Mean inverse distances in the exact ground state of masses 2, 1 and ∞ and charges −1, −1 and 20

In the 3D continuum (ħ = 1), three particles with masses 2, 1 and ∞ and charges −1, −1 and 20 have
H = p₁²/4 + p₂²/2 + 1/r₁₂ − 20/r₁₃ − 20/r₂₃.
E is the bottom of the spectrum, with particle 3 fixed. Bound ⟨1/r₁₂⟩ and ⟨1/r₂₃⟩ in the ground state.

Final and intermediate bounds are rounded outwards (lower ones down, upper ones up), with their coefficients rounded in the safe direction and ⟨r₁₂⟩ up. Percentages come from the printed numbers.

1. A trial state. Any state's mean energy bounds E from above. Put r₁₂ = x + y, r₁₃ = x + z, r₂₃ = y + z, with volume r₁₂r₁₃r₂₃ dx dy dz. For the weight exp(−αx − βy − γz), let Π = αβγ. In units of 1/Π³, the overlap (the integral of 1) is 2(α + β + γ)(αβ + αγ + βγ) − 4Π, and the integral of 1/r₁₂ is 2α²β² + (α + β + γ)Π. By parts, ψ = e^(−F) has ⟨p²⟩ = ⟨∇²F⟩/2. Take ψ = exp(−r₁₃ − r₂₃/2).
ψ² has (α, β, γ) = (2, 1, 3), Π = 6 and overlap 2·6·11 − 4·6 = 108. 1/r₁₂ gives 2·2² + 36 = 44, 1/r₁₃ gives 2·6² + 36 = 108 and 1/r₂₃ gives 2·3² + 36 = 54.
Then p₁² gives 108 and p₂² gives (1/2)·54 = 27. The kinetic energy is (1/4)·108 + (1/2)·27 = 81/2 and the net attraction is −44 + 20·108 + 20·54 = 3196.
Multiplying the exponents by λ gives ⟨H⟩ ≤ 0.375λ² − 29.5925λ. At λ ≈ 39.46, E ≤ −29.5925²/(4·0.375) ≤ −583.81. That's below the threshold −400, so a ground state exists.

2. Bazley's bound. Without 1/r₁₂ the ground state is exp(−40r₁₃ − 20r₂₃), at −400 − 200 = −600, and the next level is 150 higher. The bare ground state has ⟨r₁₂⟩ = 3/80 + 3/40 − (3·40² + 7·40·20 + 3·20²)/(2·60³) = 37/432, so by Cauchy–Schwarz 1/r₁₂ is at least 1/(37/432) times its projector. That lifts this one state and leaves the next level where it is.
E ≥ −600 + min(1/(37/432), 150) = −21768/37 ≥ −588.33.

3. Varying the repulsion. The ground state is a trial state for H + s/r₁₂, so a lower bound L on that gives s⟨1/r₁₂⟩ ≥ L + 583.81.
s = −1: L = −600, so ⟨1/r₁₂⟩ ≤ 16.2.
s = −0.5: L = −600 + min((1/2)/0.08565, 150) ≥ −594.17, so ⟨1/r₁₂⟩ ≤ 20.8.
s = 5.5: L = −600 + min(6.5/0.08565, 150) ≥ −524.11, so ⟨1/r₁₂⟩ ≥ 10.8.
s = 11: L = −600 + min(12/0.08565, 150) ≥ −459.90, so ⟨1/r₁₂⟩ ≥ 11.2.
s = 17: L = −600 + min(18/0.08565, 150) = −450, so ⟨1/r₁₂⟩ ≥ 7.87.

4. Varying particle 2's attraction. The same works for H + s/r₂₃. For 1s exponents a and b, ⟨r₁₂⟩ = 3/(2a) + 3/(2b) − (3a² + 7ab + 3b²)/(2(a + b)³).
s = −6: the exponent becomes 26 and ⟨r₁₂⟩ ≤ 0.07066; L = −400 − 26²/2 + min(1/0.07066, 253.5) ≥ −723.85, so ⟨1/r₂₃⟩ ≤ 23.4.
s = −3: the exponent becomes 23 and ⟨r₁₂⟩ ≤ 0.07707; L = −400 − 23²/2 + min(1/0.07707, 198.375) ≥ −651.53, so ⟨1/r₂₃⟩ ≤ 22.6.
s = 3: the exponent becomes 17 and ⟨r₁₂⟩ ≤ 0.09759; L = −400 − 17²/2 + min(1/0.09759, 108.375) ≥ −534.26, so ⟨1/r₂₃⟩ ≥ 16.5.
s = 6: the exponent becomes 14 and ⟨r₁₂⟩ ≤ 0.1151; L = −400 − 14²/2 + min(1/0.1151, 73.5) ≥ −489.32, so ⟨1/r₂₃⟩ ≥ 15.7.

5. The virial theorem. The kinetic energy is T = −E ≥ 583.81, and dilating the bare bound −600 limits the attraction to 2√(600T). The repulsion is the attraction less 2T, and that limit falls for T > 150, so ⟨1/r₁₂⟩ ≤ 2(√(600·583.81) − 583.81) ≤ 16.1.

Result: 11.2 ≤ ⟨1/r₁₂⟩ ≤ 16.1 and 16.5 ≤ ⟨1/r₂₃⟩ ≤ 22.6. The trial state has 16.1 and 19.7, and the widths are 30.4% and 31.0% of those, against 0.77% for the energy. A large basis gives 15.8 and 19.4 (uncertified).

Second case. Three particles with masses 2, 1 and ∞ and charges −1/2, −1 and 20 have
H = p₁²/4 + p₂²/2 + 1/(2r₁₂) − 10/r₁₃ − 20/r₂₃.

1. A trial state. Take ψ = exp(−r₁₃/2 − r₂₃/2).
ψ² has (α, β, γ) = (1, 1, 2), Π = 2 and overlap 2·4·5 − 4·2 = 32. 1/r₁₂ gives 2·1² + 8 = 10, 1/r₁₃ gives 2·2² + 8 = 16 and 1/r₂₃ gives 2·2² + 8 = 16.
Then p₁² gives (1/2)·16 = 8 and p₂² gives (1/2)·16 = 8. The kinetic energy is (1/4)·8 + (1/2)·8 = 6 and the net attraction is −(1/2)·10 + 10·16 + 20·16 = 475.
Multiplying the exponents by λ gives ⟨H⟩ ≤ 0.1875λ² − 14.84375λ. At λ ≈ 39.58, E ≤ −14.84375²/(4·0.1875) ≤ −293.782. That's below the threshold −200, so a ground state exists.

2. Bazley's bound. Without 1/(2r₁₂) the ground state is exp(−20r₁₃ − 20r₂₃), at −100 − 200 = −300, and the next level is 75 higher. The bare ground state has ⟨r₁₂⟩ = 35/(16·20) = 7/64, so by Cauchy–Schwarz 1/(2r₁₂) is at least (1/2)/(7/64) times its projector.
E ≥ −300 + min((1/2)/(7/64), 75) = −2068/7 ≥ −295.429.

3. Varying the repulsion. The ground state is a trial state for H + s/r₁₂, so a lower bound L on that gives s⟨1/r₁₂⟩ ≥ L + 293.782.
s = −0.5: L = −300, so ⟨1/r₁₂⟩ ≤ 12.5.
s = −0.25: L = −300 + min((1/4)/0.1094, 75) ≥ −297.715, so ⟨1/r₁₂⟩ ≤ 15.8.
s = 3.8: L = −300 + min(4.3/0.1094, 75) ≥ −260.695, so ⟨1/r₁₂⟩ ≥ 8.70.
s = 7.7: L = −300 + min(8.2/0.1094, 75) ≥ −225.046, so ⟨1/r₁₂⟩ ≥ 8.92.
s = 11.5: L = −300 + min(12/0.1094, 75) = −225, so ⟨1/r₁₂⟩ ≥ 5.98.

4. Varying particle 2's attraction. The same works for H + s/r₂₃.
s = −4: the exponent becomes 24 and ⟨r₁₂⟩ ≤ 0.1006; L = −100 − 24²/2 + min((1/2)/0.1006, 75) ≥ −383.030, so ⟨1/r₂₃⟩ ≤ 22.4.
s = −2: the exponent becomes 22 and ⟨r₁₂⟩ ≤ 0.1045; L = −100 − 22²/2 + min((1/2)/0.1045, 75) ≥ −337.216, so ⟨1/r₂₃⟩ ≤ 21.8.
s = 2: the exponent becomes 18 and ⟨r₁₂⟩ ≤ 0.1156; L = −100 − 18²/2 + min((1/2)/0.1156, 75) ≥ −257.675, so ⟨1/r₂₃⟩ ≥ 18.0.
s = 4: the exponent becomes 16 and ⟨r₁₂⟩ ≤ 0.1237; L = −100 − 16²/2 + min((1/2)/0.1237, 75) ≥ −223.958, so ⟨1/r₂₃⟩ ≥ 17.4.

5. The virial theorem. The kinetic energy is T = −E ≥ 293.782, and dilating the bare bound −300 limits the attraction to 2√(300T). The repulsion is the attraction less 2T, and that limit falls for T > 75, so ⟨1/r₁₂⟩ ≤ 2(√(300·293.782) − 293.782)/(1/2) ≤ 12.4.

Result: 8.92 ≤ ⟨1/r₁₂⟩ ≤ 12.4 and 18.0 ≤ ⟨1/r₂₃⟩ ≤ 21.8. The trial state has 12.4 and 19.8, and the widths are 28.1% and 19.2% of those, against 0.56% for the energy. A large basis gives 12.3 and 19.8 (uncertified).